Binary alloy on the hcp lattice, with V₁, V₁′, V₂, W₁ and W₂

The infinite hcp lattice consists of the integer points (x, y, z) with x − y ≡ 0 mod 3 for even z and x − y ≡ 1 mod 3 for odd z, with metric R² = x² + xy + y² + 2z². Each site has an occupation n = 0 or 1, and H = Σ V nᵢnⱼ + Σ W nᵢnⱼnₖ, counting each pair once, with couplings labelled by symmetry class. A solute atom has n = 1, and a host atom n = 0. W₁ acts on every image of the equilateral triangle (0,0,0), (1,1,0), (−1,2,0) (1 per site). W₂ acts on every image of the equilateral triangle (0,0,0), (1,1,0), (1,0,1) (6 per site).

class | R² | example | pairs per site
1 | 3 | (0,0,0) to (1,1,0), Δz = 0 | 3
1′ | 3 | (0,0,0) to (1,0,1), Δz = ±1 | 3
2 | 6 | (0,0,0) to (0,2,1) | 3

Bound the least energy per site E₀ at each concentration θ from 0 to 1, for (V₁, V₁′, V₂, W₁, W₂) = (20, 10, 4, 10, −3), (3, 2, 1, 1, −1), (4, 2, 4, 2, 1), (5, 2, 3, 2, −2) and (4, 3, 4, 2, −1).

With spatial averages θ = ⟨n⟩, P = ⟨nᵢnⱼ⟩ and T = ⟨nᵢnⱼnₖ⟩, the energy per site is E = 3V₁P₁ + 3V₁′P₁′ + 3V₂P₂ + W₁T₁ + 6W₂T₂. An inequality that holds in every state of a small cluster can be averaged over all the cluster's symmetry images. That makes it a linear constraint on these moments in any configuration, periodic or not. Below, a, b, c, … are the values on a cluster's sites, in order, and brackets give the classes of their pairs. Coexisting domains of two structures attain the chord between their points (θ, E). Kanamori's method proves a chord to be E₀ by writing E minus the chord as a sum of nonnegative terms.

For (20, 10, 4, 10, −3), E = 60P₁ + 30P₁′ + 12P₂ + 10T₁ − 18T₂. A search of periodic cells suggests these structures, with moments (θ, P₁, P₁′, P₂, T₁, T₂):
I: the pure host; (0, 0, 0, 0, 0, 0); E = 0
II: solute atoms only where 2x + 3z ≡ 0 mod 6 (6-site cell, space group P-62m); (1/6, 0, 0, 0, 0, 0); E = 0
III: solute atoms only where y + 2z ≡ 0 mod 4 (8-site cell, space group Pmmn); (1/4, 0, 0, 1/6, 0, 0); E = 2
IV: solute atoms only where x + y ≡ 0 mod 3 (6-site cell, space group Cmcm); (1/3, 0, 1/9, 1/9, 0, 0); E = 14/3
V: solute atoms only where x + y + z ≡ 0 mod 2 (4-site cell, space group Pmmn); (1/2, 1/6, 1/3, 0, 0, 1/6); E = 17
VI: host atoms only where x ≡ 0 mod 3 (6-site cell, space group Cmcm); (2/3, 1/3, 4/9, 4/9, 0, 2/9); E = 104/3
VII: host atoms only at (0,0,0), (2,1,1), with periods (0,0,2), (2,2,0), (−2,4,0) (8-site cell, space group Cmcm); (3/4, 1/2, 7/12, 1/2, 1/4, 5/12); E = 97/2
VIII: the pure solute; (1, 1, 1, 1, 1, 1); E = 94

On the equilateral triangle a (0,0,0), b (1,1,0), c (1,0,1) [ab in class 1; abc in T₂], L₁ = ⟨ab(1−c)⟩ = P₁ − T₂ ≥ 0.
Chord I–II is exact, as E = 18L₁ + 42P₁ + 30P₁′ + 12P₂ + 10T₁ ≥ 0.
On the regular octahedron a (0,0,0), b (1,1,0), c (−1,2,0), d (1,0,1), e (−1,1,1), f (0,2,1) [ab, ac, bc, de, df, ef in class 1; ad, ae, bd, bf, ce, cf in 1′; af, be, cd in 2], the integer N = a+b+c+d+e+f has ⟨N⟩ = 6θ and ⟨N²⟩ = 6θ + 12P₁ + 12P₁′ + 6P₂, so (N−1)(N−2) ≥ 0 gives L₂ = 1 − 6θ + 6P₁ + 6P₁′ + 3P₂ ≥ 0.
Chord II–III is exact, as E − (24θ − 4) = 18L₁ + 4L₂ + 18P₁ + 6P₁′ + 10T₁ ≥ 0.
On the regular tetrahedron a (2,−1,0), b (0,0,0), c (1,1,0), d (1,0,1) [ab, ac, bc in 1; ad, bd, cd in 1′; abd, acd, bcd in T₂], L₃ = ⟨abc(1−d) + (1−a)(1−b)(1−c)(1−d)⟩ = 1 − 4θ + 3P₁ + 3P₁′ − 3T₂ ≥ 0.
Chord III–IV is exact, as E − (32θ − 6) = 12L₁ + 4L₂ + 2L₃ + 18P₁ + 10T₁ ≥ 0.
On (0,0,0), (1,1,0), (−1,2,0) [all pairs in class 1; abc in T₁], L₄ = ⟨(1−a)(1−b)(1−c)⟩ = 1 − 3θ + 3P₁ − T₁ ≥ 0.
On the tetrahedron a (0,0,0), b (1,1,0), c (−1,2,0), d (1,0,1) [ab, ac, bc in 1; ad, bd in 1′; cd in 2; abc in T₁; abd in T₂], L₅ = ⟨acd + bcd(1−a) + (1−a)(1−b)(1−c)(1−d)⟩ = 1 − 4θ + 3P₁ + 2P₁′ + P₂ − T₁ − T₂ ≥ 0.
Chord IV–V is exact, as E − (74θ − 20) = 2L₃ + 6L₄ + 12L₅ + 28T₁ ≥ 0.
On the tetrahedron a (0,0,0), b (1,1,0), c (−1,2,0), d (1,0,1) [ab in 1; cd in 2; abc in T₁; abd in T₂], L₆ = ⟨abcd + a(1−b)(1−c)(1−d) + (1−a)(1−c)(1−d)⟩ = 1 − 2θ − P₁ + P₂ + T₁ + T₂ ≥ 0.
Chord V–VI is exact, as E − (106θ − 36) = 10L₃ + 14L₄ + 12L₆ + 12T₁ ≥ 0.
On the sites of L₄, ⟨a(1−b)(1−c) + b(1−a)(1−c) + c(1−a)(1−b)⟩ = 3θ − 6P₁ + 3T₁, so L₇ = θ − 2P₁ + T₁ ≥ 0.
On (0,0,0), (1,1,0), (1,0,1) [ac, bc in class 1′; abc in T₂], L₈ = ⟨c(1−a)(1−b)⟩ = θ − 2P₁′ + T₂ ≥ 0.
On the sites of L₂, N = a+b+c+d+e+f has ⟨N⟩ = 6θ and ⟨N²⟩ = 6θ + 12P₁ + 12P₁′ + 6P₂, so (N−4)(N−5) ≥ 0 gives L₉ = 10 − 24θ + 6P₁ + 6P₁′ + 3P₂ ≥ 0.
Chord VI–VII is exact, as E − (166θ − 76) = 10L₃ + 26L₄ + 36L₇ + 12L₈ + 4L₉ ≥ 0.
On (0,0,0), (0,2,1) [in class 2], L₁₀ = ⟨(1−a)(1−b)⟩ = 1 − 2θ + P₂ ≥ 0.
On (0,0,0), (1,1,0), (1,0,1) [ab in 1; ac, bc in 1′; abc in T₂], L₁₁ = ⟨(1−a)(1−b)(1−c)⟩ = 1 − 3θ + P₁ + 2P₁′ − T₂ ≥ 0.
Chord VII–VIII is exact, as E − (182θ − 88) = 2L₃ + 62L₄ + 72L₇ + 12L₁₀ + 12L₁₁ ≥ 0.

The formation energies E − 94θ are −47/3 (II), −43/2 (III), −80/3 (IV), −30 (V), −28 (VI) and −22 (VII). A linear program at fixed θ also bounds E₀, starting from the range that the one-site moment leaves each term alone (Fréchet's inequalities). The table gives its bound at the θ of II, III, IV, V, VI and VII as larger clusters are admitted, and the worst gap there, relative to the 224/27 by which VI beats a random arrangement with the same θ, which has E = 1160/27.

θ | 1/6 | 1/4 | 1/3 | 1/2 | 2/3 | 3/4 | gap
each term alone (Fréchet) | −3 | −9/2 | −6 | −9 | 22 | 40 | 313%
plus L on ≤ 3 sites | 0 | 0 | 0 | 29/2 | 33 | 193/4 | 56%
plus L on ≤ 4 sites | 0 | 0 | 14/3 | 17 | 104/3 | 97/2 | 24%
plus L on ≤ 6 sites | 0 | 2 | 14/3 | 17 | 104/3 | 97/2 | 0

For (3, 2, 1, 1, −1), E = 9P₁ + 6P₁′ + 3P₂ + T₁ − 6T₂. The candidates are:
I: θ = 0, E = 0
II: θ = 1/6, E = 0
IV: θ = 1/3, E = 1
V: θ = 1/2, E = 5/2
VII: θ = 3/4, E = 29/4
VIII: θ = 1, E = 13

Chord I–II is exact, as E = 6L₁ + 3P₁ + 6P₁′ + 3P₂ + T₁ ≥ 0.
On the regular octahedron a (0,0,0), b (1,1,0), c (−1,2,0), d (1,0,1), e (−1,1,1), f (0,2,1), add these lines, whose means follow the arrows:
  −(a + b + c + d + e + f) → −6θ
  ab + ac + bc + de + df + ef → 6P₁
  ad + ae + bd + bf + ce + cf → 6P₁′
  af + be + cd → 3P₂
  −(abc + def) → −2T₁
  −(abd + ace + ade + bcf + bdf + cef) → −6T₂
Over 2⁶ states the least sum is −1, so L₁₂ = 1 − 6θ + 6P₁ + 6P₁′ + 3P₂ − 2T₁ − 6T₂ ≥ 0.
Chord II–IV is exact, as E − (6θ − 1) = 3L₁ + (1/2)L₂ + (1/2)L₁₂ + 2T₁ ≥ 0.
Chord IV–V is exact, as E − (9θ − 2) = L₄ + L₁₂ + 4T₁ ≥ 0.
On the sites of L₁₂, add:
  −(ab + ac + bc + de + df + ef) → −6P₁
  −(ad + ae + bd + bf + ce + cf) → −6P₁′
  af + be + cd → 3P₂
  abc + def → 2T₁
  abd + ace + ade + bcf + bdf + cef → 6T₂
Over 2⁶ states the least sum is −2, so L₁₃ = 2 − 6P₁ − 6P₁′ + 3P₂ + 2T₁ + 6T₂ ≥ 0.
Chord V–VII is exact, as E − (19θ − 7) = 4L₃ + L₄ + L₁₃ ≥ 0.
Chord VII–VIII is exact, as E − (23θ − 10) = 2L₃ + L₇ + 5L₈ + 3L₁₀ + 5L₁₁ ≥ 0.
The formation energies E − 13θ are −13/6 (II), −10/3 (IV), −4 (V) and −5/2 (VII).

For (4, 2, 4, 2, 1), E = 12P₁ + 6P₁′ + 12P₂ + 2T₁ + 6T₂. The candidates are:
I: θ = 0, E = 0
II: θ = 1/6, E = 0
IX: solute atoms only at (0,0,0), (2,1,1), with periods (0,0,2), (2,2,0), (−2,4,0) (8-site cell, space group Cmcm); (1/4, 0, 1/12, 0, 0, 0); E = 1/2
X: solute atoms only where x + y + 3z ≡ 0, 2 mod 6 (12-site cell, space group Pmmn); (1/3, 1/18, 1/9, 0, 0, 0); E = 4/3
V: θ = 1/2, E = 5
VI: θ = 2/3, E = 40/3
VII: θ = 3/4, E = 37/2
XI: host atoms only where 2x + 3z ≡ 0 mod 6 (6-site cell, space group P-62m); (5/6, 2/3, 2/3, 2/3, 1/2, 1/2); E = 24
VIII: θ = 1, E = 38

Chord I–II is exact, as E = 12P₁ + 6P₁′ + 12P₂ + 2T₁ + 6T₂ ≥ 0.
Chord II–IX is exact, as E − (6θ − 1) = L₂ + 6P₁ + 9P₂ + 2T₁ + 6T₂ ≥ 0.
On the regular tetrahedron a (2,−1,0), b (0,0,0), c (1,1,0), d (1,0,1) [ad, bd, cd in class 1′; abd, acd, bcd in T₂], L₁₄ = ⟨abcd + d(1−a)(1−b)(1−c)⟩ = θ − 3P₁′ + 3T₂ ≥ 0.
Chord IX–X is exact, as E − (10θ − 2) = 2L₂ + 2L₁₄ + 6P₂ + 2T₁ ≥ 0.
On the square a (0,0,0), b (1,1,0), c (−1,1,1), d (0,2,1) [ab, cd in 1; ac, bd in 1′; ad, bc in 2], N = a+b+c+d has ⟨N⟩ = 4θ and ⟨N²⟩ = 4θ + 4P₁ + 4P₁′ + 4P₂, so (N−1)(N−2) ≥ 0 gives L₁₅ = 1 − 4θ + 2P₁ + 2P₁′ + 2P₂ ≥ 0.
Chord X–V is exact, as E − (22θ − 6) = 2L₁₄ + 6L₁₅ + 2T₁ ≥ 0.
On the sites of L₂, N = a+b+c+d+e+f has ⟨N⟩ = 6θ and ⟨N²⟩ = 6θ + 12P₁ + 12P₁′ + 6P₂, so (N−3)(N−4) ≥ 0 gives L₁₆ = 2 − 6θ + 2P₁ + 2P₁′ + P₂ ≥ 0.
Chord V–VI is exact, as E − (50θ − 20) = 2L₃ + 2L₄ + 2L₁₃ + 6L₁₆ ≥ 0.
Chord VI–VII is exact, as E − (62θ − 28) = 2L₃ + 2L₄ + 2L₉ + 2L₁₃ ≥ 0.
Chord VII–XI is exact, as E − (66θ − 31) = 6L₄ + 6L₇ + 2L₉ + 3L₁₀ + L₁₃ ≥ 0.
On the sites of L₁₁, ⟨a(1−b)(1−c) + b(1−a)(1−c)⟩ = 2θ − 2P₁ − 2P₁′ + 2T₂, so L₁₇ = θ − P₁ − P₁′ + T₂ ≥ 0.
Chord XI–VIII is exact, as E − (84θ − 46) = 22L₄ + 24L₇ + 12L₁₀ + 12L₁₁ + 18L₁₇ ≥ 0.
The formation energies E − 38θ are −19/3 (II), −9 (IX), −34/3 (X), −14 (V), −12 (VI), −10 (VII) and −23/3 (XI).

For (5, 2, 3, 2, −2), E = 15P₁ + 6P₁′ + 9P₂ + 2T₁ − 12T₂. The candidates are:
I: θ = 0, E = 0
II: θ = 1/6, E = 0
IX: θ = 1/4, E = 1/2
V: θ = 1/2, E = 5/2
VII: θ = 3/4, E = 11
VIII: θ = 1, E = 20

Chord I–II is exact, as E = 12L₁ + 3P₁ + 6P₁′ + 9P₂ + 2T₁ ≥ 0.
Chord II–IX is exact, as E − (6θ − 1) = 9L₁ + (1/2)L₂ + (1/2)L₁₂ + 6P₂ + 3T₁ ≥ 0.
Chord IX–V is exact, as E − (8θ − 3/2) = 6L₁ + (3/2)L₁₂ + L₁₄ + (9/2)P₂ + 5T₁ ≥ 0.
On the sites of L₅, L₁₈ = ⟨a(1−c)(1−d) + b(1−a)(1−c)(1−d) + cd(1−a)(1−b)⟩ = 2θ − 3P₁ − 2P₁′ + P₂ + T₁ + T₂ ≥ 0.
Chord V–VII is exact, as E − (34θ − 29/2) = 7L₃ + 5L₈ + (13/2)L₁₀ + (1/2)L₁₃ + L₁₈ ≥ 0.
Chord VII–VIII is exact, as E − (36θ − 16) = 6L₃ + L₄ + 3L₇ + 6L₈ + 9L₁₀ ≥ 0.
The formation energies E − 20θ are −10/3 (II), −9/2 (IX), −15/2 (V) and −4 (VII).

For (4, 3, 4, 2, −1), E = 12P₁ + 9P₁′ + 12P₂ + 2T₁ − 6T₂. The candidates are:
I: θ = 0, E = 0
II: θ = 1/6, E = 0
IX: θ = 1/4, E = 3/4
X: θ = 1/3, E = 5/3
V: θ = 1/2, E = 4
XII: host atoms only where x + y + 3z ≡ 0, 2 mod 6 (12-site cell, space group Pmmn); (2/3, 7/18, 4/9, 1/3, 1/6, 5/18); E = 34/3
VII: θ = 3/4, E = 61/4
VIII: θ = 1, E = 29

Chord I–II is exact, as E = 6L₁ + 6P₁ + 9P₁′ + 12P₂ + 2T₁ ≥ 0.
Chord II–IX is exact, as E − (9θ − 3/2) = 3L₁ + L₂ + (1/2)L₁₂ + (15/2)P₂ + 3T₁ ≥ 0.
Chord IX–X is exact, as E − (11θ − 2) = (1/2)L₂ + (3/2)L₁₂ + L₁₄ + 6P₂ + 5T₁ ≥ 0.
Chord X–V is exact, as E − (14θ − 3) = (3/2)L₁₂ + L₁₄ + (3/2)L₁₅ + (9/2)P₂ + 5T₁ ≥ 0.
Chord V–XII is exact, as E − (44θ − 18) = 5L₃ + L₄ + 6L₁₀ + (3/2)L₁₃ + (3/2)L₁₆ ≥ 0.
Chord XII–VII is exact, as E − (47θ − 20) = 5L₃ + L₄ + (1/2)L₉ + 6L₁₀ + (3/2)L₁₃ ≥ 0.
Chord VII–VIII is exact, as E − (55θ − 26) = L₃ + 10L₄ + 12L₇ + 12L₁₀ + 3L₁₁ ≥ 0.
The formation energies E − 29θ are −29/6 (II), −13/2 (IX), −8 (X), −21/2 (V), −8 (XII) and −13/2 (VII).

The searches whose results were kept took 0.5 s, with candidate clusters and inequalities already listed.